Weighted clusters for the spin-1/2 XXZ model on the pendant-spin Cairo pentagonal lattice, J = (1, 1, 1, 1), Δ = −0.25

Spins 1/2 sit on the infinite Cairo pentagonal lattice with one extra site hanging from every site. Its 2D cell has twelve sites (A1, A2, B1 to B4, C1, C2, D1 to D4), and B3(1,0) is B3 shifted by (1,0) cells. Each cell's 16 bonds form four symmetry classes:
class 1, J₁ = 1: A1–B1, A1–B2, A1–B3(1,0), A1–B4, A2–B1(0,1), A2–B2(−1,1), A2–B3, A2–B4 (making a connected net)
class 2, J₂ = 1: B1–B3, B2–B4(0,−1) (making dimers)
class 3, J₃ = 1: A1–C1, A2–C2 (to the pendant sites, making dimers)
class 4, J₄ = 1: B1–D3, B2–D4, B3–D1, B4–D2 (to the pendant sites, making dimers)
H = Σ J (SˣᵢSˣⱼ + SʸᵢSʸⱼ + Δ SᶻᵢSᶻⱼ) counts each bond once, with Δ = −0.25 and ħ = 1. Bound the ground-state energy per site, e.

Bounds are rounded outwards (lower ones down, upper ones up). Unless stated otherwise, gaps and percentages come from the printed numbers.

Let t₁, t₂, t₃, t₄ be the means of ⟨SˣSˣ + SʸSʸ⟩ over each class and z₁, z₂, z₃, z₄ those of ⟨SᶻSᶻ⟩ over each class. Then e = (2/3)t₁ + (1/6)t₂ + (1/6)t₃ + (1/3)t₄ − (1/6)z₁ − (1/24)z₂ − (1/24)z₃ − (1/12)z₄. One bond splits by its total Sᶻ, with levels −0.4375, 0.5625, −0.0625. Term by term, e ≥ −(4/3) × 0.4375 > −0.5834.

Any state bounds e from above. These repeat a unit along the given cell vectors, perhaps with commuting or disjoint gates on top, so that interval arithmetic can evaluate them on the infinite lattice.
optimized unit | repeated by | e ≤
24 unentangled spins | (1,1) (1,−1) | −0.2845
24 spins with 32 commuting gates exp(−iθSᶻSᶻ), one a bond, in local axes | (1,1) (1,−1) | −0.3032
two 12-site clusters | (1,1) (1,−1) | −0.3044
two 12-site clusters joined by four 4-site gates | (1,1) (1,−1) | −0.3080

For Anderson's cluster bound, spread one cell's total couplings, 8 for t₁, 2 for t₂, 2 for t₃, 4 for t₄, −2 for z₁, −0.5 for z₂, −0.5 for z₃ and −1 for z₄, over the matching terms in a cluster, to make an operator W. Averaged over its symmetry copies, ⟨W⟩ = 12e in the ground state, so e ≥ λ/12 for its lowest eigenvalue λ. The weights can be tuned, and other terms added with weights that cancel over equivalent places, since neither changes that average. These are five of 38 clusters tried with tuned weights, each the best trade-off of bound and simplicity in its size range, except IV, picked as a weaker contrast:
I, a class-1 bond with five of its seven neighbours: A1, B1, C1, D3, B3, B2, A2(0,−1)
II, B1 with its four neighbours and four further sites: B1, B3, D3, A1, A2(0,−1), B2, B4(0,−1), C1, C2(0,−1)
III, a pentagon with seven of its twelve neighbours: A1, B1, B3, A2, B4, D2, D1, D3, C1, C2, A1(−1,0), A2(0,−1)
IV, a class-2 bond with its six neighbours and four further sites: B1, B3, D1, D3, A1, A2, A1(−1,0), A2(0,−1), C1, C2, C1(−1,0), C2(0,−1)
V, B1 with its four neighbours and nine further sites: B1, B3, D3, D1, A1, A2(0,−1), B4, B2(−1,0), A2, A1(−1,0), B2, B4(0,−1), C1, C2(0,−1)

The table has certified lower bounds on e, with the number of free weights in brackets. The gap is from a row's best bound to the best trial state's energy, relative to that energy's magnitude, 0.3080.
cluster | sites | bonds by class | equal weights | tuned weights | added pair terms | added four-site terms | gap | seconds
I | 7 | 3+1+1+1 | −0.3880 | −0.3817 (4) | −0.3359 (12) | −0.3355 (31) | 8.9% | 0.3
II | 9 | 4+2+2+1 | −0.3597 | −0.3441 (4) | −0.3313 (10) | not run | 7.6% | 0.4
III | 12 | 6+1+2+3 | −0.3549 | −0.3392 (6) | −0.3270 (24) | not run | 6.2% | 2
IV | 12 | 4+1+4+2 | −0.3748 | none free | −0.3335 (6) | not run | 8.3% | 1
V | 14 | 10+2+2+2 | −0.3666 | −0.3334 (12) | −0.3254 (42) | not run | 5.6% | 21
On V, tuned weights close 57% of the gap from −0.3666 and added pair terms 14%. The 9 sites of II beat the 12 of IV by 0.0022.

Number the sites of III from 1 to 12. Each row's terms share its weight evenly.
for | terms | equal weight | mean in a ground state of that W | tuned weight
t₁ | 1–2, 3–4 | 8/3 | −0.182 | 4
t₁ | 1–5, 4–5 | 8/3 | −0.183 | 3.5
t₁ | 2–12, 3–11 | 8/3 | −0.315 | 0.5
t₂ | 2–3 | 2 | −0.262 | 2
t₃ | 1–9, 4–10 | 2 | −0.401 | 2
t₄ | 2–8, 3–7 | 8/3 | −0.315 | 3.9
t₄ | 5–6 | 4/3 | −0.413 | 0.1
z₁ | 1–2, 3–4 | −2/3 | −0.021 | −1.3
z₁ | 1–5, 4–5 | −2/3 | −0.028 | −1.7
z₁ | 2–12, 3–11 | −2/3 | −0.069 | 1
z₂ | 2–3 | −0.5 | −0.043 | −0.5
z₃ | 1–9, 4–10 | −0.5 | −0.152 | −0.5
z₄ | 2–8, 3–7 | −2/3 | −0.069 | −1.4
z₄ | 5–6 | −1/3 | −0.164 | 0.4
Equal weights let t₁ be −0.315 on 2–12 but −0.182 on the equivalent 1–2. Tuning gives these two terms the weights 0.25 and 2.0, and both means become −0.214 in a mixture of the tuned W's lowest states. For total Sᶻ = 0, 1, 2, 3, 4, W's lowest levels are −4.0698, −4.0486, −3.9434, −3.6175, −3.1354, and no other sector goes below the least of them. With these rounded weights, interval Cholesky factorization proves W ≥ −4.0699, so e ≥ −0.3392.

That optimum still tells apart operators that the lattice makes equivalent. Added terms equalize the sets (a), (b) and (c) in turn, each the best of up to four tried, using five of the 18 further free weights.
set | added terms | mean just before its turn | weight
(a) | SˣSˣ + SʸSʸ on 1–4 | 0.061 | −0.91
(a) | SˣSˣ + SʸSʸ on 1–12, 4–11 | 0.124 | 1.15
(a) | SˣSˣ + SʸSʸ on 11–12 | −0.406 | −0.24
(b) | Sᶻ₁Sᶻ₄ | −0.010 | −0.17
(b) | Sᶻ₁Sᶻ₁₂, Sᶻ₄Sᶻ₁₁ | −0.0001 | 0.22
(b) | Sᶻ₁₁Sᶻ₁₂ | −0.121 | −0.05
(c) | SˣSˣ + SʸSʸ on 1–3, 2–4 | 0.039 | −0.41
(c) | SˣSˣ + SʸSʸ on 2–11, 3–12 | 0.053 | 0.41
The 14 earlier weights are now 4.28, 0.79, 2.93, 2, 2, 3.16, 0.84, −1.41, 0.32, −0.91, −0.5, −0.5, −0.12, −0.88. With this rounding, W ≥ −3.9334, so e ≥ −0.3278, a gain of 0.0114. With unrounded weights, the three steps bring 90%, 8% and 2% of the gain. The table's −0.3270 comes from a separate certificate, with all 24 free weights tuned to seven decimals.

The best lower bound is the table's entry for V with added pair terms, whose certificate isn't printed. So −0.3254 ≤ e ≤ −0.3080, which is 0.0235 to 0.0409 below the unentangled state's −0.2845. Diagonalizing 12 sites with periods (1,0) (0,1) gives an uncertified −0.2988, which the upper bound rules out for the infinite lattice.
uncertified mean | optimum of cluster V | best trial state | difference × coefficient in e
t₁ | −0.1883 | −0.1705 | 0.0119
t₂ | −0.1965 | −0.2494 | −0.0088
t₃ | −0.3871 | −0.3349 | 0.0087
t₄ | −0.3710 | −0.3386 | 0.0108
z₁ | −0.0245 | −0.0181 | −0.0011
z₂ | −0.0252 | −0.0354 | 0.0004
z₃ | −0.1392 | −0.0876 | −0.0022
z₄ | −0.1220 | −0.0919 | −0.0025
The last column adds up to 0.0172, which differs from cluster V's gap of 0.0174 owing to rounding.

Retuning cluster III, without added terms, at other values of Δ gives these bounds, beside some of its uncertified means:
Δ | e ≥ | z₁ | z₂ | z₃ | z₄
−0.85 | −0.2970 | −0.02 | −0.01 | −0.07 | −0.07
−0.65 | −0.3084 | −0.02 | −0.02 | −0.09 | −0.09
−0.45 | −0.3226 | −0.03 | −0.03 | −0.11 | −0.11
−0.05 | −0.3580 | −0.04 | −0.04 | −0.13 | −0.13
0.15 | −0.3792 | −0.05 | −0.04 | −0.14 | −0.14
0.55 | −0.4285 | −0.07 | −0.06 | −0.16 | −0.16
Used as a trial state at another Δ, the original ground state has energy e + ((2/3)z₁ + (1/6)z₂ + (1/6)z₃ + (1/3)z₄)(Δ + 0.25), which can't be below that row's bound. Since e ≤ −0.3080, Δ = 0.55 gives (2/3)z₁ + (1/6)z₂ + (1/6)z₃ + (1/3)z₄ ≥ (−0.4285 + 0.3080)/0.8 ≥ −0.151 and Δ = −0.85 gives (2/3)z₁ + (1/6)z₂ + (1/6)z₃ + (1/3)z₄ ≤ (−0.2970 + 0.3080)/(−0.6) ≤ −0.018.